Free energy of a spin-1 Heisenberg cluster of seven sites

Quantum spins a, b, c, d, e, f, g of size 1 have H = ΣJ S·S′ = a·b + a·d + a·e + a·f + b·c + c·d + c·f + c·g − (b·f + d·e). With ħ and Boltzmann's constant 1, bound F = −T ln Z at T = 2.

Bounds are rounded outwards (lower ones down, upper ones up), and the gaps between them come from the printed numbers.

There are 3⁷ = 2187 states. With X = S(S + 1) = 2, the means mₙ of Hⁿ over them are m₁ = 0, m₂ = ΣJ²XX′/3 = (8×2² + 2×2²)/3 = 40/3 and, with three triangles, abf, ade and bcf, m₃ = (2/3)ΣΠ(JX) − ΣJ³XX′/6 = (2/3)(−3×8) − 24/6 = −20. Exact integer traces give the next ones as 4640/9, −63100/27, 911560/27, −20818252/81.

Adding angular momenta, a·(b + d + e + f) ≥ −5, c·(b + d + f + g) ≥ −5, −b·f ≥ −1 and −d·e ≥ −1, so H ≥ −12. Likewise a·(b + d + e + f) ≤ 4, c·(b + d + f + g) ≤ 4, −b·f ≤ 2 and −d·e ≤ 2, so H ≤ 12.

Z/2187 is the mean over the spectrum of φ(x) = exp(−(1/2)x), whose derivatives alternate in sign. A Gauss, Radau or Lobatto rule replaces the spectrum by a few weighted nodes with the same first K moments. It fixes none, one or both of those two ends as nodes, and the others are the roots of an orthogonal polynomial. By Hermite's remainder it overestimates Z if it has a node at −12, and otherwise underestimates it.
K = 2: Radau gives (5/59) φ(−12) + (54/59) φ(10/9) ≈ 34.189 + 0.525, so F ≥ −22.475.
   Radau gives (54/59) φ(−10/9) + (5/59) φ(12) ≈ 1.595 + 0.0002, so F ≤ −16.314.
K = 3: Lobatto gives 0.05201 φ(−12) + 0.9076 φ(15/98) + 0.04043 φ(12) ≈ 20.98 + 0.84 + 0.0001, so F ≥ −21.547.
   Gauss, from the roots of 6x² + 9x − 80, gives 0.3994 φ((−9 − √2001)/12) + 0.6006 φ((−9 + √2001)/12) ≈ 3.747 + 0.136, so F ≤ −18.093.
K = 4: Radau, from the roots of 507x² − 486x − 5375, gives 0.018853 φ(−12) + 0.5276 φ(−2.812) + 0.4535 φ(3.770) ≈ 7.606 + 2.152 + 0.069, so F ≥ −19.951.
   Radau, from the roots of 669x² + 2250x − 7535, gives 0.29183 φ(−5.4354) + 0.6962 φ(2.072) + 0.01196 φ(12) ≈ 4.420 + 0.247 + 3×10⁻⁵, so F ≤ −18.461.
K = 5: Lobatto, from the roots of 185403x² + 100274x − 2008115, gives 0.014083 φ(−12) + 0.43398 φ(−3.5726) + 0.54679 φ(3.0317) + 0.0051430 φ(12) ≈ 5.681 + 2.590 + 0.120 + 1×10⁻⁵, so F ≥ −19.635.
   Gauss, from the roots of x³ + 4.2142x² − 32.345x − 36.189, gives 0.10395 φ(−7.7755) + 0.58876 φ(−1.017) + 0.3073 φ(4.578) ≈ 5.073 + 0.979 + 0.031, so F ≤ −18.991.
K = 6: Radau, from the roots of x³ + 0.42568x² − 28.714x + 3.9750, gives 0.0078513 φ(−12) + 0.20035 φ(−5.6409) + 0.5661 φ(0.1388) + 0.2257 φ(5.076) ≈ 3.1674 + 3.3628 + 0.5281 + 0.0178, so F ≥ −19.295.
   Radau, from the roots of x³ + 6.2269x² − 25.576x − 58.858, gives 0.074339 φ(−8.4322) + 0.5342 φ(−1.760) + 0.3896 φ(3.966) + 0.001845 φ(12) ≈ 5.038 + 1.288 + 0.054 + 5×10⁻⁶, so F ≤ −19.086.

Twenty traces took 4 s. Gaps are relative to −T ln 2187 − F, which is 3.83 at the last row's midpoint, and some odd K are skipped.
K | F ≥ | F ≤ | gap
6 | −19.295 | −19.086 | 5.5%
7 | −19.252 | −19.187 | 1.7%
8 | −19.218 | −19.200 | 0.47%
9 | −19.2144 | −19.2103 | 0.11%
10 | −19.21222 | −19.21130 | 0.024%
12 | −19.211937 | −19.211904 | 0.00086%
14 | −19.21192636 | −19.21192549 | 2.3×10⁻⁵%
For the lower bound at K = 6, the bond-by-bond floor −18 gives −19.755, and the floor −11.90 from a certified diagonalization gives −19.290.

The susceptibility has χT = tr M²e^(−H/T)/Z, with M = ΣSᶻ. The same rules bound that trace, on the spectrum weighted by M², and it is divided by the opposite bound on Z. The mean of M² over all states is ΣX/3 = 14/3, that of M²H is (2/9)ΣJXX′ = 16/3, and higher powers of H give 1816/27, 88, 191368/81, −495224/243. With K = 12:
T | F ≥ | F ≤ | χT ≥ | χT ≤
8 | −62.406 | −62.405 | 4.049 | 4.050
4 | −32.611 | −32.610 | 3.567 | 3.568
2 | −19.212 | −19.211 | 3.105 | 3.106
1 | −14.427 | −14.418 | 3.23 | 3.29
1/2 | −12.99 | −12.87 | 3.03 | 4.65